Dicke model of 2 + 1 qubits with a diamagnetic term and a direct dipole coupling

Qubits with Pauli matrices X, Y, Z form groups of N = 2 and 1, and Σₛ sums over group s. They couple to an untruncated mode through q = a + a† and yₛ = ΣₛXᵢ/√Nₛ. In units of a's quantum,
H = a†a + 0.25Σ₁Zᵢ + 0.75Σ₂Zᵢ + 0.25q² + 0.4qy₁ + 0.2qy₂ − 0.25y₁y₂.
Enclose the ground energy E over all spin sectors, and ⟨q²⟩.

Bounds are rounded outwards (lower ones down, upper ones up), and product states' energies are rounded up. Gaps come from the printed numbers.

With |A|² = A†A, a†a = |a − a†|²/4 + q²/4 − 1/2, so the commuting coordinates x = (q, y₁, y₂) have the potential xᵀKx/4, with K = [2, 0.8, 0.4; 0.8, 0, −0.5; 0.4, −0.5, 0]. The qubits' splittings are Δ = 0.5, 1.5. If each group were an oscillator (Holstein–Primakoff), the squared frequencies would be the eigenvalues of diag(1, 0.5, 1.5)(K + diag(0, 0.5, 1.5)), so z³ − 4.5z² + 4.815z + 0.27 = 0 and z ≈ −0.0534, 1.92, 2.63. A negative root means that ⟨X⟩ = 0 is unstable at large N, so there is no estimate. A product state with ⟨X⟩ = 0.566, 0.348, and each mode in its best Gaussian state, gives E ≤ −1.0538. Ritz's method on 186 permutation-symmetric states about ⟨X⟩ = 0 gives E ≤ −1.1827, a gain of C ≈ 0.129.

From below, subtract |A|²/4 for one operator A on each mode and each qubit, as if the ground state were a Gaussian in x.
For a: A = (a − a†) + 1.372q + 0.496y₁ + 0.167y₂. Its commutator leaves (1.372 − 1)/2 = 0.186.
For a qubit of group 1: A = −icY + 0.878(X − y₁/√2) + (0.292q + 0.627y₁ − 0.197y₂)/√2. Its own X has the weight 0.878 + (0.627 − 0.878)/2 = 0.7525, so c = 0.5/0.7525 ≈ 0.66445 makes the commutator supply 0.25Z. In the sum over the group, Σ(X − y/√N)² = N − y² and its cross terms cancel, so the group costs 2(c² + 0.878²)/4 ≤ 0.6062.
For the single qubit: A = −icY + 0.179q − 0.358y₁ + 1.281y₂, with c = 1.5/1.281. Adding 1.308²(y₂² − 1)/4 = 0 makes its cost (c² + 1.308²)/4 ≤ 0.7706.
Let W's rows be the linear forms in x that end each A. What is left of K is
K + diag(0, 0.878², 1.308²) − WᵀW = [0.000311, 0.000486, −0.000899; 0.000486, 0.003575, −0.000715; −0.000899, −0.000715, 0.003205].
That is positive semidefinite, with the nonzero pivots 3.1e-4, 0.0028, 4.4e-4, so E ≥ 0.186 − 0.6062 − 0.7706 = −1.1908.

With more digits, and with parts of W left out:
restriction | lower bound | gap/C | time
no x in the mode's A (adiabatic) | −1.785 | 4.7 | 10 ms
W diagonal | −1.937 | 5.8 | 9 ms
no q in the qubits' A | −1.218 | 0.27 | 9 ms
no y in the mode's A | −1.407 | 1.7 | 10 ms
no restriction | −1.1888 | 0.047 | 10 ms

Re-optimized squares give H + 0.05q² ≥ −1.1431 and H − 0.05q² ≥ −1.2392. Subtracting E ≤ −1.1827 and dividing shows 0.792 ≤ ⟨q²⟩ ≤ 1.13 in the ground state, where a's vacuum has 1.

With one thing changed, and C taken afresh in each row:
change | product state's ⟨X⟩ | its energy | oscillator estimate | E | gap/C
mode–qubit couplings × 0.25 | 0, 0 | −1.04289 | −1.08491 | [−1.08097, −1.08048] | 0.013
× 0.5 | 0, 0 | −1.04289 | −1.10847 | [−1.09976, −1.09879] | 0.017
× 0.75 | 0, 0 | −1.0428 | −1.1643 | [−1.1340, −1.1316] | 0.027
× 1.5 | 0.899, 0.627 | −1.247 | unstable | [−1.394, −1.365] | 0.25
× 2 | 0.966, 0.769 | −1.644 | unstable | [−1.768, −1.710] | 0.88
each N × 4 | 0.566, 0.348 | −4.836 | unstable | [−5.004, −4.986] | 0.12
each N × 20 | 0.566, 0.348 | −25.011 | unstable | [−25.192, −25.125] | 0.59